The zero-point energy of springs on an infinite decorated chain of three sites per cell

Each site has a position x and a momentum p = −i∂/∂x. H is the sum of h over all shifts of the site numbers by multiples of 3. Enclose the ground-state energy per cell, e₀, for
  (a) 2h = p₁² + p₂² + p₃² + x₁² + x₂² + 2x₃² + 3(x₁ − x₂)² + 3(x₁ − x₃)² + (x₃ − x₄)² + (x₃ − x₆)²
  (b) 2h = p₁² + p₂² + p₃² + x₁² + 2x₂² + 2x₃² + (x₁ − x₂)² + 4(x₁ − x₃)² + 3(x₃ − x₄)² + (x₃ − x₆)²

Bounds are rounded outwards (lower ones down, upper ones up), and the rounded matrix W has its diagonal lowered where the proof needs it. Percentages come from the rounded numbers as printed.

(a) The potential is xᵀKx/2, with K = {K₁₁ = 8, K₁₂ = −3, K₁₃ = −3, K₂₂ = 4, K₃₃ = 8, K₃₄ = −1, K₃₆ = −1}, symmetric and periodic, with traces taken per cell. Dropping the springs gives e₀ ≥ 1 + √2/2 ≥ 1.7071, and a product of Gaussians gives e₀ ≤ ½Σ√Kᵢᵢ = 1 + 2√2 ≤ 3.8285. The exact answer is ½ tr √K, so let W be a rounded, symmetric √K. With A = ∇ + Wx and R = K − W², 2H = A†·A + ΣWᵢᵢ + xᵀRx. If R is diagonally dominant then R ⪰ 0, and ½ tr W is a lower bound. The energy of the state exp(−xᵀWx/2) exceeds that by ¼ tr(RW⁻¹), which is at most (tr R)/(4w) if W ⪰ w > 0.

Keeping only the diagonal and the bonds, take W = {W₁₁ = 2.5, W₁₂ = −0.7, W₁₃ = −0.6, W₂₂ = 1.7, W₃₃ = 2.5, W₃₄ = −0.2, W₃₆ = −0.2}.
Then R = {R₁₁ = 0.86, R₁₂ = −0.06, R₁₃ = −0.04, R₁₄ = −0.12, R₁₆ = −0.12, R₂₂ = 0.62, R₂₃ = −0.42, R₃₃ = 1.27, R₃₄ = −0.12, R₃₅ = −0.14, R₃₆ = −0.12, R₃₇ = −0.04, R₃₉ = −0.04}, whose diagonal dominates by 0.24, 0, 0.07. So e₀ ≥ 3.35. Gershgorin's discs give w = 1, and e₀ ≤ 3.35 + 2.75/(4·1) = 4.0375, which does not improve on the earlier upper bound.

Take W = {W₁₁ = 2.54, W₁₂ = −0.68, W₁₃ = −0.58, W₁₄ = −0.02, W₁₅ = −0.02, W₁₆ = −0.02, W₂₂ = 1.74, W₂₃ = −0.08, W₂₄ = −0.02, W₃₃ = 2.6, W₃₄ = −0.22, W₃₅ = −0.04, W₃₆ = −0.2, W₃₇ = −0.02, W₃₉ = −0.02}.
Then R = {R₁₁ = 0.6988, R₁₂ = −0.1456, R₁₃ = −0.1272, R₁₄ = −0.0692, R₁₅ = 0.0472, R₁₆ = −0.0308, R₁₇ = −0.0168, R₁₈ = −0.0012, R₁₉ = −0.016, R₁,₁₀ = −0.0004, R₁,₁₂ = −0.0004, R₂₂ = 0.5012, R₂₃ = −0.06, R₂₄ = 0.0536, R₂₅ = −0.0304, R₂₆ = −0.042, R₂₇ = −0.002, R₂₈ = −0.0004, R₂₉ = −0.002, R₃₃ = 0.7656, R₃₄ = −0.0304, R₃₅ = −0.004, R₃₆ = −0.1148, R₃₇ = 0.042, R₃₈ = −0.0276, R₃₉ = 0.048, R₃,₁₀ = −0.0088, R₃,₁₁ = −0.0012, R₃,₁₂ = −0.0084, R₃,₁₃ = −0.0004, R₃,₁₅ = −0.0004}, whose diagonal dominates by 0.0204, 0.0532, 0.0296. So e₀ ≥ 3.44. Gershgorin's discs give w = 0.9, and e₀ ≤ 3.44 + 1.9656/(4·0.9) = 3.986, which does not improve on the earlier upper bound.

Hence 3.44 ≤ e₀ ≤ 3.8285, a gap of 18% of the upper bound on what the springs add (3.8285 − 1.7071 = 2.1214). Numerically (uncertified) e₀ ≈ 3.6514, so the lower bound has 54% of the slack.

(b) Now K = {K₁₁ = 9, K₁₂ = −1, K₁₃ = −4, K₂₂ = 3, K₃₃ = 11, K₃₄ = −3, K₃₆ = −1}. Without springs, e₀ ≥ 1/2 + √2 ≥ 1.9142, and a product of Gaussians gives e₀ ≤ ½Σ√Kᵢᵢ = 3/2 + √3/2 + √11/2 ≤ 4.0244.

Keeping only the diagonal and the bonds, take W = {W₁₁ = 2.5, W₁₂ = −0.2, W₁₃ = −0.7, W₂₂ = 1.5, W₃₃ = 2.9, W₃₄ = −0.5, W₃₆ = −0.2}.
Then R = {R₁₁ = 1.97, R₁₂ = −0.2, R₁₃ = −0.32, R₁₄ = −0.35, R₁₆ = −0.14, R₂₂ = 0.71, R₂₃ = −0.14, R₃₃ = 1.77, R₃₄ = −0.44, R₃₅ = −0.1, R₃₆ = −0.19, R₃₇ = −0.1, R₃₉ = −0.04}, whose diagonal dominates by 0.07, 0.27, 0.07. So e₀ ≥ 3.45. Gershgorin's discs give w = 1.1, and e₀ ≤ 3.45 + 4.45/(4·1.1) = 1963/440 ≤ 4.4614, which does not improve on the earlier upper bound.

Take W = {W₁₁ = 2.74, W₁₂ = −0.22, W₁₃ = −0.7, W₁₄ = −0.08, W₁₆ = −0.04, W₂₂ = 1.64, W₂₃ = −0.04, W₃₃ = 3.06, W₃₄ = −0.54, W₃₅ = −0.02, W₃₆ = −0.22, W₃₇ = −0.02, W₃₉ = −0.02}.
Then R = {R₁₁ = 0.6476, R₁₂ = −0.0752, R₁₃ = −0.1232, R₁₄ = 0.0216, R₁₅ = −0.0332, R₁₆ = 0.0112, R₁₇ = −0.042, R₁₈ = −0.0008, R₁₉ = −0.026, R₁,₁₀ = −0.0008, R₁,₁₂ = −0.0008, R₂₂ = 0.26, R₂₃ = 0.0296, R₂₄ = −0.0396, R₂₅ = −0.0008, R₂₆ = −0.018, R₂₇ = −0.0008, R₂₉ = −0.0008, R₃₃ = 0.7532, R₃₄ = −0.0892, R₃₅ = −0.0336, R₃₆ = −0.08, R₃₇ = −0.06, R₃₈ = −0.0096, R₃₉ = 0.0384, R₃,₁₀ = −0.0168, R₃,₁₁ = −0.0004, R₃,₁₂ = −0.0096, R₃,₁₃ = −0.0004, R₃,₁₅ = −0.0004}, whose diagonal dominates by 0.0416, 0.0168, 0.0768. So e₀ ≥ 3.72. Gershgorin's discs give w = 1.06, and e₀ ≤ 3.72 + 1.6608/(4·1.06) = 5448/1325 ≤ 4.1117, which does not improve on the earlier upper bound.

Hence 3.72 ≤ e₀ ≤ 4.0244, a gap of 14% of the upper bound on what the springs add (4.0244 − 1.9142 = 2.1102). Numerically e₀ ≈ 3.8794, so the lower bound has 52% of the slack.